Temple's inequality by Wick ordering in three dimensions

(a) A particle in three dimensions has H = −∇² + V with V = x⁴ + x²z²/10 + y⁴/2 + xy/5 + y² + z² (ħ²/2m = 1). E₀ is its lowest energy. Enclose E₀ from the mean and variance of H in a Gaussian.
(b) As in (a), with V = x⁴ + x²z²/10 + y⁴/2 + x² + xy/5 + y² + z².
(c) As in (a), with V = x⁴ + x²z²/10 + y⁴/2 + 4x² + xy/5 + y² + z².

Bounds are rounded outwards (lower ones down, upper ones up), and energy variances are rounded up. Gaps and percentages come from the rounded numbers as printed.

(a) The ground state is unchanged by every reversal of coordinates that keeps V; let E₁ be the next such level. With V₀ = x² + y² + z²,
  V − V₀ = (x² − y²/2 − 1/2)² + (1/4)(y² − 1)² + (xy + 1/10)² + x²z²/10 − 51/100
V₀'s first such excited state is the one that grows as x² times its Gaussian, at 1 + 1 + 1 + 2 + 2 = 7, so E₁ ≥ 7 − 51/100 > 32/5 = ρ. If E₁ ≥ ρ, then (H − E₀)(H − ρ) ≥ 0, so a state of mean energy η < ρ and variance σ² gives Temple's bounds η − σ²/(ρ − η) ≤ E₀ ≤ η.

If a Gaussian φ² gives x the variance α, the Wick powers :x²: = x² − α, :x³: = x³ − 3αx and :x⁴: = x⁴ − 6αx² + 3α² are orthogonal, with ⟨(:xⁿ:)²⟩ = n!αⁿ. Mixed powers are their products. In them, the constant term of Hφ/φ is η and the rest gives σ².

Take φ = e^(−x² − y² − z²/2), with variances (1/4, 1/4, 1/2). Then
  Hφ/φ = x⁴ + x²z²/10 + y⁴/2 − 4x² + xy/5 − 3y² + 5
    = :x⁴: + (1/10):x²z²: + (1/2):y⁴: − (49/20):x²: + (1/5):xy: − (9/4):y²: + (1/40):z²: + 567/160
  σ² = (3/32) + (1/10)²(1/16) + (1/2)²(3/32) + (49/20)²(1/8) + (1/5)²(1/16) + (9/4)²(1/8) + (1/40)²(1/2) ≤ 1.51
with 50% of that from :x²:. So η = 567/160 and E₀ ≥ 567/160 − 1.51/(32/5 − 567/160) > 3.015.

Take φ = e^(−3x²/4 − 3y²/4 − z²/2), with variances (1/3, 1/3, 1/2). Then
  Hφ/φ = x⁴ + x²z²/10 + y⁴/2 − 9x²/4 + xy/5 − 5y²/4 + 4
    = :x⁴: + (1/10):x²z²: + (1/2):y⁴: − (1/5):x²: + (1/5):xy: − (1/4):y²: + (1/30):z²: + 67/20
  σ² = (8/27) + (1/10)²(1/9) + (1/2)²(8/27) + (1/5)²(2/9) + (1/5)²(1/9) + (1/4)²(2/9) + (1/30)²(1/2) ≤ 0.4
with 74% of that from :x⁴:. So η = 67/20 and E₀ ≥ 67/20 − 0.4/(32/5 − 67/20) = 3927/1220 > 3.218.

So 3.218 ≤ E₀ ≤ 3.350, a gap of 4.0% of the zero-point energy (3.32). Numerically (uncertified) E₀ ≈ 3.3191. On the same scale the lower bounds 3.015 and 3.218 miss it by 9.2% and 3.0%, and the upper bounds 3.544 and 3.350 by 6.8% and 0.93%.

(b) With V₀ = x² + y² + z²,
  V − V₀ = (x² − y²/2)² + y⁴/4 + (xy + 1/10)² + x²z²/10 − 1/100
V₀'s first such excited state is the one that grows as x² times its Gaussian, at 1 + 1 + 1 + 2 + 2 = 7, so E₁ ≥ 7 − 1/100 > 69/10 = ρ.

Take φ = e^(−x² − y² − z²/2), with variances (1/4, 1/4, 1/2). Then
  Hφ/φ = x⁴ + x²z²/10 + y⁴/2 − 3x² + xy/5 − 3y² + 5
    = :x⁴: + (1/10):x²z²: + (1/2):y⁴: − (29/20):x²: + (1/5):xy: − (9/4):y²: + (1/40):z²: + 607/160
  σ² = (3/32) + (1/10)²(1/16) + (1/2)²(3/32) + (29/20)²(1/8) + (1/5)²(1/16) + (9/4)²(1/8) + (1/40)²(1/2) ≤ 1.02
with 62% of that from :y²:. So η = 607/160 and E₀ ≥ 607/160 − 1.02/(69/10 − 607/160) > 3.465.

Take φ = e^(−7x²/8 − 3y²/4 − z²/2), with variances (2/7, 1/3, 1/2). Then
  Hφ/φ = x⁴ + x²z²/10 + y⁴/2 − 33x²/16 + xy/5 − 5y²/4 + 17/4
    = :x⁴: + (1/10):x²z²: + (1/2):y⁴: − (167/560):x²: + (1/5):xy: − (1/4):y²: + (1/35):z²: + 7193/1960
  σ² = (384/2401) + (1/10)²(4/49) + (1/2)²(8/27) + (167/560)²(8/49) + (1/5)²(2/21) + (1/4)²(2/9) + (1/35)²(1/2) ≤ 0.268
with 60% of that from :x⁴:. So η = 7193/1960 and E₀ ≥ 7193/1960 − 0.268/(69/10 − 7193/1960) > 3.586.

So 3.586 ≤ E₀ ≤ 3.670, a gap of 2.3% of the zero-point energy. Numerically (uncertified) E₀ ≈ 3.6486. On the same scale the lower bounds 3.465 and 3.586 miss it by 5.0% and 1.7%, and the upper bounds 3.794 and 3.670 by 4.0% and 0.59%.

(c) With V₀ = 4x² + y² + z²,
  V − V₀ = (x² − y²/2)² + y⁴/4 + (xy + 1/10)² + x²z²/10 − 1/100
V₀'s first such excited state is the one that grows as y² times its Gaussian, at 2 + 1 + 1 + 2 + 2 = 8, so E₁ ≥ 8 − 1/100 > 79/10 = ρ.

Take φ = e^(−5x²/4 − 3y²/4 − z²/2), with variances (1/5, 1/3, 1/2). Then
  Hφ/φ = x⁴ + x²z²/10 + y⁴/2 − 9x²/4 + xy/5 − 5y²/4 + 5
    = :x⁴: + (1/10):x²z²: + (1/2):y⁴: − :x²: + (1/5):xy: − (1/4):y²: + (1/50):z²: + 443/100
  σ² = (24/625) + (1/10)²(1/25) + (1/2)²(8/27) + (2/25) + (1/5)²(1/15) + (1/4)²(2/9) + (1/50)²(1/2) ≤ 0.21
with 38% of that from :x²:. So η = 443/100 and E₀ ≥ 443/100 − 0.21/(79/10 − 443/100) > 4.369.

Take φ = e^(−9x²/8 − 3y²/4 − z²/2), with variances (2/9, 1/3, 1/2). Then
  Hφ/φ = x⁴ + x²z²/10 + y⁴/2 − 17x²/16 + xy/5 − 5y²/4 + 19/4
    = :x⁴: + (1/10):x²z²: + (1/2):y⁴: + (77/240):x²: + (1/5):xy: − (1/4):y²: + (1/45):z²: + 4777/1080
  σ² = (128/2187) + (1/10)²(4/81) + (1/2)²(8/27) + (77/240)²(8/81) + (1/5)²(2/27) + (1/4)²(2/9) + (1/45)²(1/2) ≤ 0.161
with 46% of that from :y⁴:. So η = 4777/1080 and E₀ ≥ 4777/1080 − 0.161/(79/10 − 4777/1080) > 4.376.

So 4.376 ≤ E₀ ≤ 4.424, a gap of 1.1% of the zero-point energy. Numerically (uncertified) E₀ ≈ 4.4111. On the same scale the lower bounds 4.369 and 4.376 miss it by 0.95% and 0.80%, and the upper bounds 4.430 and 4.424 by 0.43% and 0.29%.